⁵⁸Ni in the f7/2–p3/2 shell model with a surface delta force, spin 0

⁵⁸Ni is modelled as eight protons and ten neutrons outside an inert ⁴⁰Ca core, in the finite basis of the orbits 0f7/2 and 1p3/2 at ε = 0 and 2.1 MeV. They interact only through the surface delta force −4πA δ(Ω₁₂), with all radial integrals set to 1 and A = 0.6 MeV for pairs of isospin 0 and 0.4 MeV for isospin 1. Bound E, the lowest of the 83 levels with spin I = 0.

Bounds are rounded outwards (lower ones down, upper ones up). Gaps come from the printed numbers, and each set of other percentages is rounded to sum to 100%, counting any unlisted rest.

Diagonal elements of the interaction V, in MeV:
f7/2–f7/2, J = 0…7: −1.60, −1.26, −0.38, −0.59, −0.19, −0.56, −0.09, −0.98
f7/2–p3/2, J = 2…5: −0.82, −0.91, −0.08, −1.60 (T = 0) and −0.82, 0, −0.25, 0 (T = 1)
p3/2–p3/2, J = 0…3: −0.80, −0.72, −0.16, −0.72
Between J = 0 pairs in f7/2, p3/2, V ≈ [−1.60, −1.13; −1.13, −0.80].

Average over all determinants of protons (f7/2)⁸, neutrons (f7/2)⁸ (p3/2)². Pair counts times means of the unrounded V, isospin 0 then 1, are 36·(−0.8000) + 84·(−0.2286) for f7/2–f7/2, 8·(−0.9000) + 24·(−0.2000) for f7/2–p3/2 and 1·(−0.2667) for p3/2–p3/2. With Σε = 4.2, this centroid, taken without regard to spin, is −56.07.

H is the sum over 153 pairs of V + (ε₁ + ε₂)/17, whose lowest eigenvalues, with their (J, T), are at least −2.324 (0, 1), −2.069 (3, 0), −2.066 (5, 0), −1.883 (1, 0), −1.265 (2, 1) and −0.980 (7, 0). So E ≥ 153·(−2.324) ≥ −355.58. By Yang's bound one pair state holds at most 18·8/(2·24) = 3 pairs, so filling the multiplets gives E ≥ 9·(−2.324) + 21·(−2.069) + 33·(−2.066) + 9·(−1.883) + 45·(−1.265) + 36·(−0.980) ≥ −241.70.

Minimizing ⟨H⟩ over two-body density matrices that obey necessary conditions gives a lower bound. Coupled to good angular momentum, the matrix has 30 entries, with ⟨I²⟩ = 0 and ⟨T²⟩ ≥ 2. D, Q and G require ⟨O†O⟩ ≥ 0 for O = aa, a†a† and a†a, and T1 and T2 require ⟨O†O + OO†⟩ ≥ 0 for a†a†a† and a†a†a, in blocks labelled by the rank and isospin of O. Where a row's optimum clearly violates a block not yet imposed, one is named. The last row gives up isospin averaging, to fix exactly Z = 8 valence protons.
conditions | blocks, largest size | E ≥ | gap | violated eigenvalue | time
D | 12, 3 | −228.33 | 4153% | G(1, 0): −13 | 20 ms
DQ | 24, 3 | −72.15 | 297% | G(1, 0): −1.5 | 40 ms
DG | 28, 4 | −66.18 | 150% | Q(3, 0): −0.18 | 50 ms
DQG | 40, 4 | −63.41 | 81% | T2(5/2, 1/2): −0.13 | 60 ms
+T1 | 58, 12 | −63.41 | 81% | T2(5/2, 1/2): −0.13 | 0.1 s
+T2 | 79, 34 | −61.09 | 24% | – | 0.5 s
+sharp Z | 86, 68 | −60.55 | 11% | – | 3 s
From above, diagonalization (2,944 states, 0.7 s) gives −60.12. So −60.55 ≤ E ≤ −60.12 MeV, with the lower bound from the +sharp Z row, whose own certificate isn't printed. Gaps to that upper bound are shares of 4.05 MeV, the trial state's gain below the centroid.

In the trial state, the DQG certificate's squares make up its gap of 3.29 MeV (Q 51%, G 49%). Of its 16 G blocks, these matter most. Listed, from unrounded values, are the lowest eigenvalue at the DQ optimum, the MeV lost if the block is dropped, its squares' value in the trial state, and the main transitions in its leading square (where that is well determined).
block | eigenvalue | loss | value | transitions
(3, 0) | −1.52 | 0.78 | 0.61 | 41% p3/2→p3/2, 28% f7/2→f7/2, 27% p3/2→f7/2
(5, 0) | −0.43 | 0.38 | 0.18 | 79% p3/2→f7/2, 18% f7/2→p3/2
(2, 1) | −0.16 | 0.36 | 0.31 | 76% p3/2→f7/2, 14% f7/2→f7/2, 10% p3/2→p3/2
(1, 0) | −1.54 | 0.11 | 0.05 | –
(3, 1) | −0.20 | 0.049 | 0.39 | 42% f7/2→f7/2, 32% p3/2→f7/2, 21% p3/2→p3/2
(2, 0) | −0.25 | 0.044 | 0.06 | 71% p3/2→f7/2, 19% f7/2→p3/2, 6% p3/2→p3/2

The orbits' occupations (uncertified), and the number of pairs in the fullest J = 0 isotriplet:
optimum | f7/2 | p3/2 | pairs
DQ | 13.73 | 4.27 | 10.67
DQG | 13.80 | 4.20 | 3.80
+T1 | 13.80 | 4.20 | 3.80
+T2 | 14.01 | 3.99 | 2.95
diagonalization | 14.38 | 3.62 | 2.98

The lowest level of each of these spins, with the same H, has these two lower bounds and upper bound:
I | DQG | +T2, proton number fixed exactly | E ≤
0 | −63.41 | −60.55 | −60.12
2 | −63.23 | −60.33 | −59.28
4 | −62.73 | −59.73 | −58.13
6 | −61.87 | −58.68 | −56.68
8 | −60.57 | −57.11 | −54.87
10 | −58.74 | −54.97 | −52.87
These figures can't order I = 2 against I = 0. Above the I = 0 level, I = 4 lies at 0.39 to 2.42, I = 6 lies at 1.44 to 3.87 and I = 8 lies at 3.01 to 5.68 MeV, and I = 10 lies above it too.